A sum of squares for a Heisenberg magnet on a graph of six sites and nine bonds

Site i has spin sᵢ and spin vector Sᵢ (ħ = 1). Enclose the lowest eigenvalue E₀ of
  (a) H = 2S₁·S₂ + S₁·S₃ + S₂·S₄ + S₂·S₅ + S₃·S₄ + S₃·S₅ + S₄·S₅ + 2S₄·S₆ + 2S₅·S₆, with all spins 1/2
  (b) H = S₁·S₂ + S₁·S₃ + S₂·S₄ + S₂·S₅ + S₃·S₄ + S₃·S₅ + S₄·S₅ + S₄·S₆ + S₅·S₆, with all spins 1/2

Bounds are rounded outwards (lower ones down, upper ones up). Percentages come from the rounded numbers as printed.

(a) The aim is to write the energy as a constant plus squares A†A, whose means cannot be negative. Write [i j] for 4Sᵢ·Sⱼ. For spins ½, [i j]² = 3 − 2[i j] and [i j][j k] + [j k][i j] = 2[i k]. H is unchanged by the site permutation (4 5). Average the ground state over the group that this generates, and write ≃ between operators that then have equal means. Let K = 4H ≃ 2[1 2] + [1 3] + 2[2 4] + 2[3 4] + [4 5] + 4[4 6], and take
  A₁ = 10 + 5[1 3] + 8[2 3] + 3[3 4] + 3[3 5]
    A₁² = 421 + 50[1 3] + 32[2 3] + 42[3 4] + 42[3 5] + 80[1 2] + 30[1 4] + 30[1 5] + 48[2 4] + 48[2 5] + 18[4 5] ≃ 421 + 50[1 3] + 32[2 3] + 84[3 4] + 80[1 2] + 60[1 4] + 96[2 4] + 18[4 5]
  A₂ = 5 − 5[1 4] − [2 4] + [3 4]
    A₂² = 106 − 100[1 4] − 12[2 4] + 8[3 4] + 10[1 2] − 10[1 3] − 2[2 3]
  A₃ = 4 + [4 6] + [5 6]
    A₃² = 22 + 6[4 6] + 6[5 6] + 2[4 5] ≃ 22 + 12[4 6] + 2[4 5]
Let W = 2A₁² + A₂² + 30A₃², and compare it with the energy term by term:
operator | coefficient in W | in 90K
[1 2] | 2·80 + 10 = 170 | 180
[1 3] | 2·50 − 10 = 90 | 90
[2 4] | 2·96 − 12 = 180 | 180
[3 4] | 2·84 + 8 = 176 | 180
[4 5] | 2·18 + 30·2 = 96 | 90
[4 6] | 30·12 = 360 | 360
[2 3] | 2·32 − 2 = 62 | 0
[1 4] | 2·60 − 100 = 20 | 0
1 | 2·421 + 106 + 30·22 = 1608 | 0
So 90K ≃ W − 1608 + 10[1 2] + 4[3 4] − 6[4 5] − 62[2 3] − 20[1 4]. As ⟨W⟩ ≥ 0 and each bracket is −3 or 1, 4E₀ ≥ (−1608 − 30 − 12 − 6 − 62 − 20)/90 = −869/45 ≥ −19.3112.

For an upper bound, take 5a + 4b − 2c − d, where a = (1,2)(3,4)(5,6), b = (1,3)(2,5)(4,6), c = (1,6)(2,3)(4,5), d = (1,5)(2,4)(3,6) are products of singlets (↑↓ − ↓↑)/√2. Between two of them, Sᵢ·Sⱼ is −3/4 or 3/4 times the overlap if their bonds link i to j in an odd or even number of steps, and otherwise 0. So
  ⟨a|H|a⟩ = (3/4)(−2 − 1 − 2) = −15/4
  ⟨a|b⟩ = 1/4, ⟨a|H|b⟩ = (3/16)(−2 − 1 − 1 − 1 − 1 − 1 + 1 − 2 − 2) = −15/8
  ⟨a|c⟩ = 1/4, ⟨a|H|c⟩ = (3/16)(−2 + 1 + 1 − 1 − 1 + 1 − 1 + 2 − 2) = −3/8
  ⟨a|d⟩ = 1/4, ⟨a|H|d⟩ = (3/16)(−2 − 1 − 1 + 1 − 1 + 1 − 1 + 2 − 2) = −3/4
  ⟨b|H|b⟩ = (3/4)(−1 − 1 − 2) = −3
  ⟨b|c⟩ = 1/4, ⟨b|H|c⟩ = (3/16)(2 − 1 + 1 − 1 − 1 + 1 − 1 − 2 + 2) = 0
  ⟨b|d⟩ = 1/4, ⟨b|H|d⟩ = (3/16)(2 − 1 − 1 − 1 + 1 + 1 + 1 − 2 − 2) = −3/8
  ⟨c|H|c⟩ = (3/4)(−1) = −3/4
  ⟨c|d⟩ = 1/4, ⟨c|H|d⟩ = (3/16)(−2 + 1 − 1 + 1 + 1 − 1 − 1 − 2 + 2) = −3/8
  ⟨d|H|d⟩ = (3/4)(−1) = −3/4
and ⟨H⟩ = [25·(−15/4) + 40·(−15/8) − 20·(−3/8) − 10·(−3/4) + 16·(−3) − 8·(−3/8) + 4·(−3/4) + 4·(−3/8) − 3/4]/[25 + 40·(1/4) − 20·(1/4) − 10·(1/4) + 16 − 16·(1/4) − 8·(1/4) + 4 + 4·(1/4) + 1] = −136/29 ≤ −4.6896.

Hence −4.8278 ≤ E₀ ≤ −4.6896, a gap of 2.9% of the trial energy's depth below the spectrum's mean (at 0). Numerically (uncertified) E₀ ≈ −4.6913, so the lower bound has 99% of the slack.

(b) H is unchanged by the site permutations (2 3) and (4 5). Average the ground state over the group that these generate, and write ≃ between operators that then have equal means. Let K = 4H ≃ 2[1 2] + 4[2 4] + [4 5] + 2[4 6], and take
  A₁ = 7 + 4[1 2] + 4[1 3] + 9[1 4] + 9[1 5] + 6[1 6]
    A₁² = 739 + 24[1 2] + 24[1 3] − 36[1 4] − 36[1 5] + 12[1 6] + 32[2 3] + 72[2 4] + 72[2 5] + 48[2 6] + 72[3 4] + 72[3 5] + 48[3 6] + 162[4 5] + 108[4 6] + 108[5 6] ≃ 739 + 48[1 2] − 72[1 4] + 12[1 6] + 32[2 3] + 288[2 4] + 96[2 6] + 162[4 5] + 216[4 6]
  A₂ = 5 + 6[1 6] + 8[2 6] + 8[3 6] + 3[4 6] + 3[5 6]
    A₂² = 571 − 12[1 6] − 48[2 6] − 48[3 6] + 12[4 6] + 12[5 6] + 96[1 2] + 96[1 3] + 36[1 4] + 36[1 5] + 128[2 3] + 48[2 4] + 48[2 5] + 48[3 4] + 48[3 5] + 18[4 5] ≃ 571 − 12[1 6] − 96[2 6] + 24[4 6] + 192[1 2] + 72[1 4] + 128[2 3] + 192[2 4] + 18[4 5]
Let W = A₁² + A₂²:
operator | in W | in 120K
[1 2] | 48 + 192 = 240 | 240
[2 4] | 288 + 192 = 480 | 480
[4 5] | 162 + 18 = 180 | 120
[4 6] | 216 + 24 = 240 | 240
[1 4] | −72 + 72 = 0 | 0
[1 6] | 12 − 12 = 0 | 0
[2 3] | 32 + 128 = 160 | 0
[2 6] | 96 − 96 = 0 | 0
1 | 739 + 571 = 1310 | 0
So 120K ≃ W − 1310 − 60[4 5] − 160[2 3]. Thus 4E₀ ≥ (−1310 − 60 − 160)/120 = −51/4 = −12.75.

For an upper bound, take 3a + 3b − 2c, where a = (1,2)(3,4)(5,6), b = (1,3)(2,5)(4,6), c = (1,6)(2,4)(3,5). So
  ⟨a|H|a⟩ = (3/4)(−1 − 1 − 1) = −9/4
  ⟨a|b⟩ = 1/4, ⟨a|H|b⟩ = (3/16)(−1 − 1 − 1 − 1 − 1 − 1 + 1 − 1 − 1) = −21/16
  ⟨a|c⟩ = −1/4, ⟨a|H|c⟩ = (−3/16)(−1 − 1 − 1 − 1 − 1 − 1 + 1 − 1 − 1) = 21/16
  ⟨b|H|b⟩ = (3/4)(−1 − 1 − 1) = −9/4
  ⟨b|c⟩ = −1/4, ⟨b|H|c⟩ = (−3/16)(−1 − 1 − 1 − 1 − 1 − 1 + 1 − 1 − 1) = 21/16
  ⟨c|H|c⟩ = (3/4)(−1 − 1) = −3/2
and ⟨H⟩ = [9·(−9/4) + 18·(−21/16) − 12·(21/16) + 9·(−9/4) − 12·(21/16) + 4·(−3/2)]/[9 + 18·(1/4) − 12·(−1/4) + 9 − 12·(−1/4) + 4] = −813/260 ≤ −3.1269.

Hence −3.1875 ≤ E₀ ≤ −3.1269, a gap of 1.9% of the trial energy's depth below the spectrum's mean (at 0). Numerically E₀ ≈ −3.1642, so the upper bound has 62% of the slack.